Weighted clusters for the spin-1/2 ring-exchange model on the dice lattice, K = 0.05

Spins 1/2 sit on the infinite dice lattice (the dual of the tiling 3.6.3.6). Its 2D cell has three sites (A, B1, B2), and B1(1,0) is B1 shifted by (1,0) cells. Each cell's six bonds are equivalent, with J = 1: A–B1, A–B1(1,0), A–B1(0,1), A–B2, A–B2(−1,0), A–B2(0,−1).
H = Σ J Sᵢ·Sⱼ + K Σ R counts each bond once, with K = 0.05 and ħ = 1. Each cell has a term R on the rings A–B1(0,1)–A(0,1)–B2, A–B1(1,0)–A(1,−1)–B2(0,−1) and A–B1(1,0)–A(1,0)–B2. It is the cyclic permutation of the four spins plus its inverse. Bound the ground-state energy per site, e.

Bounds are rounded outwards (lower ones down, upper ones up). Unless stated otherwise, gaps and percentages come from the printed numbers.

Let c be the mean of ⟨S·S⟩ over the bonds and r that of ⟨R⟩ over the rings. Then e = 2c + 0.05 r. One bond has S·S = −3/4, 1/4 at total spin 0, 1, with levels −0.75, 0.25. R lies between −2 and 2. Term by term, e ≥ −2 × 0.75 − 0.1 = −1.6000.

Any state bounds e from above. These repeat a unit along the given cell vectors, perhaps with commuting or disjoint gates on top, so that interval arithmetic can evaluate them on the infinite lattice.
optimized unit | repeated by | e ≤
three unentangled spins | (1,0) (0,1) | −0.5 + 10⁻⁶
one 15-site cluster | (2,−3) (1,1) | −0.5917
one 15-site cluster joined by three 4-site and one 3-site gate | (2,−3) (1,1) | −0.6205

For Anderson's cluster bound, spread one cell's total couplings, 6 for c and 0.15 for r, over the matching terms in a cluster, to make an operator W. Averaged over its symmetry copies, ⟨W⟩ = 3e in the ground state, so e ≥ λ/3 for its lowest eigenvalue λ. The weights can be tuned, and other terms added with weights that cancel over equivalent places, since neither changes that average. These are six of 44 clusters tried with tuned weights, each the best trade-off of bound and simplicity in its size range, except V, picked as a weaker contrast:
I, a square with two of its ten neighbours: A, B1, A(−1,0), B2(−1,0), A(0,−1), A(−1,1)
II, A with five of its six neighbours and two further sites: A, B1, B2(−1,0), B2(0,−1), B1(1,0), B1(0,1), A(1,−1), A(−1,1)
III, a bond with its seven neighbours and two further sites: A, B1, B2, B2(−1,0), B2(0,−1), A(−1,0), A(0,−1), B1(1,0), B1(0,1), A(1,0), A(0,1)
IV, A with its six neighbours and six further sites: A, B1, B2, B1(1,0), B1(0,1), B2(−1,0), B2(0,−1), A(1,0), A(−1,0), A(0,1), A(0,−1), A(1,−1), A(−1,1)
V, B1 with its three neighbours and nine further sites: B1, A, A(−1,0), A(0,−1), B2(−1,0), B2(0,−1), B2(−1,−1), B2, B2(−2,0), B2(0,−2), A(1,−1), A(−1,1), A(−1,−1)
VI, a square with its ten neighbours and two further sites: A, B1, A(−1,0), B2(−1,0), A(0,−1), A(−1,1), B2(0,−2), B1(−1,2), B1(0,1), B2(0,−1), B1(−1,1), B2(−1,−1), B2, B1(1,0), B1(−1,0), B2(−2,0)

The table has certified lower bounds on e, with the number of free weights in brackets. The gap is from a row's best bound to the best trial state's energy, relative to 0.6330, that state's depth below the infinite-temperature energy 0.0125.
cluster | sites | bonds | equal weights | tuned weights | added pair terms | added four-site terms | gap | seconds
I | 6 | 6 | −0.7950 | −0.7756 (1) | −0.7674 (2) | −0.7663 (3) | 23% | <0.1
II | 8 | 9 | −0.7653 | −0.6944 (4) | −0.6937 (8) | −0.6928 (40) | 11% | 0.3
III | 11 | 14 | −0.7669 | −0.6627 (3) | −0.6625 (9) | −0.6614 (99) | 6.5% | 18
IV | 13 | 18 | −0.7467 | −0.6604 (1) | −0.6598 (2) | −0.6595 (10) | 6.2% | 2
V | 13 | 15 | −0.7783 | −0.7046 (3) | −0.6853 (8) | −0.6781 (40) | 9.1% | 9
VI | 16 | 20 | −0.6744 | −0.6513 (6) | −0.6396 (26) | not run | 3.0% | 29
On VI, tuned weights close 43% of the gap from −0.6744 and added pair terms 22%. The 11 sites of III beat the 13 of V by 0.0167.

Number the sites of VI from 1 to 16. Each row's terms share its weight evenly.
for | terms | equal weight | mean in a ground state of that W | tuned weight
c | 1–2, 1–4, 2–3, 3–4 | 1.2 | −0.291 | 2.2
c | 1–9, 1–10, 3–11, 3–12 | 1.2 | −0.311 | 1.6
c | 1–13, 1–14, 3–15, 3–16 | 1.2 | −0.363 | 1.5
c | 2–5, 4–6 | 0.6 | −0.310 | 0.3
c | 5–7, 6–8 | 0.6 | −0.434 | 0.1
c | 5–10, 5–12, 6–9, 6–11 | 1.2 | −0.355 | 0.3
r | 3–2–1–4 | 0.03 | −0.017 | 0.05
r | 3–2–5–12, 3–11–6–4, 5–2–1–10, 6–9–1–4 | 0.12 | 0.065 | 0.1
Equal weights let c be −0.434 on 5–7 but −0.291 on the equivalent 1–2. Tuning gives these two terms the weights 0.050 and 0.55, and both means become −0.328 in a mixture of the tuned W's lowest states. For total Sᶻ = 2, 3, 4, 5, 6, W's lowest levels are −1.9545, −1.9545, −1.9545, −1.8075, −1.6257, and no other sector goes below the least of them. With these rounded weights, interval Cholesky factorization proves W ≥ −1.9546, so e ≥ −0.6516. The table's −0.6513 comes from a separate certificate, with the weights tuned to seven decimals.

That optimum still tells apart operators that the lattice makes equivalent. Added terms equalize the sets (a), (b) and (c) in turn, each the best of up to four tried, using seven of the 20 further free weights.
set | added terms | mean just before its turn | weight
(a) | S·S on 1–7, 1–8, 3–7, 3–8 | −0.182 | 0.203
(a) | S·S on 1–15, 1–16, 3–13, 3–14 | −0.197 | 0.201
(a) | S·S on 5–9, 5–11, 6–10, 6–12 | −0.255 | −0.299
(a) | S·S on 5–13, 5–16, 6–14, 6–15 | −0.260 | −0.105
(b) | S·S on 7–14, 7–15, 8–13, 8–16 | 0.240 | 0.103
(b) | S·S on 9–12, 10–11 | 0.222 | −0.861
(b) | S·S on 9–16, 10–15, 11–13, 12–14 | 0.235 | 0.758
(c) | S·S on 1–11, 1–12, 3–9, 3–10 | −0.204 | 0.086
(c) | S·S on 2–6, 4–5 | −0.259 | −0.078
(c) | S·S on 5–14, 5–15, 6–13, 6–16 | −0.242 | −0.008
The eight earlier weights are now 2.149, 1.784, 1.501, 0.273, 0.002, 0.291, 0.043, 0.107. With this rounding, W ≥ −1.9289, so e ≥ −0.6430, a gain of 0.0086. With unrounded weights, the three steps bring 50%, 41% and 9% of the gain. The table's −0.6396 comes from a separate certificate, with all 26 free weights tuned to seven decimals.

The best lower bound is the table's entry for VI with added pair terms, whose certificate isn't printed. So −0.6396 ≤ e ≤ −0.6205, which is 0.1205 to 0.1396 below the unentangled state's −0.5. Diagonalizing 18 sites with periods (2,−2) (1,2) gives an uncertified −0.6392.
uncertified mean | optimum of cluster VI | best trial state | difference × coefficient in e
c | −0.3213 | −0.3136 | 0.0154
r | 0.0609 | 0.1333 | 0.0036
The last column adds up to 0.0190, which differs from cluster VI's gap of 0.0191 owing to rounding.

Retuning cluster IV, without added terms, at other values of K gives these bounds, beside its uncertified means:
K | e ≥ | c | r
−0.55 | −0.9409 | −0.24 | 0.83
−0.35 | −0.7971 | −0.29 | 0.59
−0.15 | −0.7033 | −0.33 | 0.35
0.25 | −0.6902 | −0.29 | −0.42
0.45 | −0.8417 | −0.23 | −0.86
0.85 | −1.2708 | −0.16 | −1.13
Used as a trial state at another K, the original ground state has energy e + (r)(K − 0.05), which can't be below that row's bound. Since e ≤ −0.6205, K = 0.25 gives r ≥ (−0.6902 + 0.6205)/0.2 ≥ −0.349 and K = −0.15 gives r ≤ (−0.7033 + 0.6205)/(−0.2) ≤ 0.414.